Moment hierarchy for the mixed-spin (1, 1/2) Heisenberg model on a planar tiling (3.5.3.5; 3.5.4.5), J = (1, 1, 1)

Spins 1 (A sites) and 1/2 (B sites) sit on an infinite planar tiling with the polygons (3.5.3.5; 3.5.4.5) around its vertices. Its 2D cell has ten sites (A1 to A8, B1, B2), and A3(1,0) is A3 shifted by (1,0) cells. Each cell's 20 bonds form three symmetry classes:
class 1, J₁ = 1: A1–A3(1,0), A1–A5, A2–A3, A2–A5(−1,0), A4–A6, A4–A8(0,−1), A6–A7(0,−1), A7–A8 (making squares)
class 2, J₂ = 1: A1–B1, A2–B1, A3–B2, A4–B2, A5–B2(1,1), A6–B1, A7–B2(1,1), A8–B1 (making four-arm stars)
class 3, J₃ = 1: A1–A6, A2–A8, A3–A4, A5–A7 (making dimers)
H = Σ J Sᵢ·Sⱼ counts each bond once, with ħ = 1. Bound the ground-state energy per site, e.

Bounds and proved ranges are rounded outwards (lower ends down, upper ends up), and a tiny safety margin can shift even round values. Gaps and percentages come from the printed numbers.

Let c₁, c₂, c₃ be the means of ⟨S·S⟩ over each class. Then e = 0.8 c₁ + 0.8 c₂ + 0.4 c₃. Adding angular momenta shows 2c₁ ≥ −3 on a two-arm star (A1, A5, A3(1,0)) and 2c₂ + c₃ ≥ −2 on a triangle (B1, A1, A6). Multiplying by 0.4 and 0.4 and summing gives e ≥ −2.0000.

Any state bounds e from above. These repeat a unit along the given cell vectors, perhaps with commuting or disjoint gates on top, so that interval arithmetic can evaluate them on the infinite lattice.
optimized unit | repeated by | e ≤
ten unentangled spins | (1,0) (0,1) | −1.25 + 10⁻⁶
ten spins with 20 commuting gates exp(−iθSᶻSᶻ), one a bond, in local axes | (1,0) (0,1) | −1.4864
two 10-site clusters | (1,0) (0,2) | −1.4689
two 10-site clusters joined by six 3-site gates | (1,1) (1,−1) | −1.5384

The matrix ⟨P†Q⟩ over any list of operators is positive semidefinite in every state. A ground state averaged over symmetries keeps its energy, so entries can be equated under translations and 8 point operations, and many vanish or coincide by spin symmetries and time reversal. Optimizing over the remaining entries, or moments, is a semidefinite program, whose dual certificate is verified in interval arithmetic. Lists are centred on A1 and B1, with 1 included, and reach is the sum of an operator's sites' distances from the centre, in bonds. For example, with A1, A5, B1 as sites 0 to 2, the matrix's real part, summed over components, includes
P \ Q | S₀ | S₁ | S₂ | iS₀×S₁ | iS₀×S₂
S₀ | 2 | c₁ | c₂ | −c₁ | −c₂
S₁ | c₁ | 2 | ⟨S₁·S₂⟩ | c₁ | 0
S₂ | c₂ | ⟨S₁·S₂⟩ | 3/4 | 0 | c₂
iS₀×S₁ | −c₁ | c₁ | 0 | 4 − c₁ − ⟨(S₀·S₁)²⟩ | 2⟨S₁·S₂⟩ − Re⟨(S₀·S₁)(S₀·S₂)⟩
iS₀×S₂ | −c₂ | 0 | c₂ | 2⟨S₁·S₂⟩ − Re⟨(S₀·S₁)(S₀·S₂)⟩ | 1 − (1/2)c₂

rung | operators added (how many at each centre) | moments | e ≥ | relative gap to −1.5384 | uncertified c₁, c₂, c₃ | seconds
1 | Sᵢ to reach 1 (5+5) | 10 | −2.5501 | 66% | −2.00, −0.38, −1.62 | <0.1
2 | Sᵢ to reach 3 (27+25) | 68 | −2.5501 | 66% | −2.00, −0.38, −1.62 | <0.1
3 | Sᵢ·Sⱼ on bonds to reach 4 (20+16) | 148 | −2.5126 | 63% | −2.00, −0.19, −1.91 | <0.1
4 | Sᵢ×Sⱼ on bonds to reach 5 (36+36) | 457 | −1.6690 | 8.5% | −1.28, −0.31, −0.99 | 0.2
5 | rank-2 SᵢSⱼ on bonds to reach 4 (20+16) | 457 | −1.6689 | 8.5% | −1.28, −0.31, −0.99 | 0.3
6 | products of spins two steps apart to reach 2 (42+36) | 1154 | −1.6474 | 7.1% | −1.28, −0.30, −0.96 | 1
7 | three-spin products to reach 2 (24+24) | 1302 | −1.6274 | 5.8% | −1.29, −0.27, −0.94 | 1
8 | Sᵢ to reach 5 (68+63); Sᵢ·Sⱼ on bonds to reach 5 (36+36); Sᵢ×Sⱼ on bonds to reach 6 (42+40); rank-2 SᵢSⱼ on bonds to reach 5 (36+36); products of spins two steps apart to reach 3 (66+72); three-spin products to reach 4 (84+88) | 4461 | −1.6133 | 4.9% | −1.29, −0.26, −0.93 | 32
Rank 2 is the symmetric traceless part of the tensor product, and pairs two steps apart get all three products. Three-spin products live on connected triples, as Sᵢ(Sⱼ·Sₖ) and Sᵢ·(Sⱼ×Sₖ). The levels of a two-arm star require 2c₁ ≥ −3, but rungs 1, 2 and 3 have −4.00, −4.00 and −4.00. Rung 4 has −2.56.

Starting from rung 7's −1.6274, each group of operators is either dropped or extended by one shell, and the extensions' gains were used to choose rung 8:
operators | e ≥ if dropped | next reach (how many) | moments | e ≥ if extended
Sᵢ | −1.7018 | 4 (45+45) | 1709 | −1.6247
Sᵢ·Sⱼ on bonds | −1.6400 | 5 (36+36) | 1504 | −1.6271
Sᵢ×Sⱼ on bonds | −1.7075 | 6 (42+40) | 1432 | −1.6267
rank-2 SᵢSⱼ on bonds | −1.6274 | 5 (36+36) | 1504 | −1.6274
products of spins two steps apart | −1.6405 | 3 (66+72) | 1596 | −1.6259
three-spin products | −1.6474 | 3 (64+56) | 1920 | −1.6217
Dropping Sᵢ×Sⱼ on bonds costs most, 0.0801 or 90% of that rung's gap. Of the extensions that were run, that of three-spin products gains most, 0.0057 or 6.4% of that rung's gap.

Rung 8 raises the −2.0000 worked out above to −1.6133, with a separate certificate that isn't printed. So −1.6133 ≤ e ≤ −1.5384, which is 0.2884 to 0.3633 below the unentangled state's −1.25. Diagonalizing 10 sites with periods (1,0) (0,1) gives an uncertified −1.6526, which the lower bound rules out for the infinite lattice. Minimizing and maximizing a mean under rung 7 and e ≤ −1.5384 bounds it too.
symmetry-averaged mean | rung 8, uncertified | best trial state | proved range
c₁ | −1.287 | −1.246 | −1.446 to −1.001
c₂ | −0.262 | −0.193 | −0.448 to −0.032
c₃ | −0.935 | −0.969 | −1.468 to −0.192
S·S on A1–A8 (2 steps) | −0.496 | not run | −1.106 to 0.416
S·S on A1–A2(1,0) (2 steps) | 0.924 | not run | ≥ 0.543
S·S on A1–A3 (3 steps) | −0.663 | not run | −1.217 to 0.268
S·S on A1–B1(1,0) (3 steps) | −0.191 | not run | not run
S·S on A1–B2(0,1) (4 steps) | 0.126 | not run | not run

At other values of J₂, rung 7 and a state with commuting gates, its repeating unit and angles chosen afresh for each row, give these bounds, beside the rung's uncertified means:
J₂ | e ≥ | e ≤ | relative gap | c₁ | c₂ | c₃ | S·S on A1–A8
0.25 | −1.5215 | −1.4198 | 7.2% | −1.28 | −0.07 | −1.21 | −0.73
0.5 | −1.5433 | −1.4326 | 7.7% | −1.28 | −0.14 | −1.15 | −0.69
0.75 | −1.5789 | −1.4548 | 8.5% | −1.29 | −0.21 | −1.05 | −0.62
1.25 | −1.6871 | −1.5269 | 10% | −1.29 | −0.32 | −0.82 | −0.43
1.5 | −1.7552 | −1.5759 | 11% | −1.30 | −0.36 | −0.72 | −0.35
2 | −1.9077 | −1.6980 | 12% | −1.32 | −0.40 | −0.53 | −0.19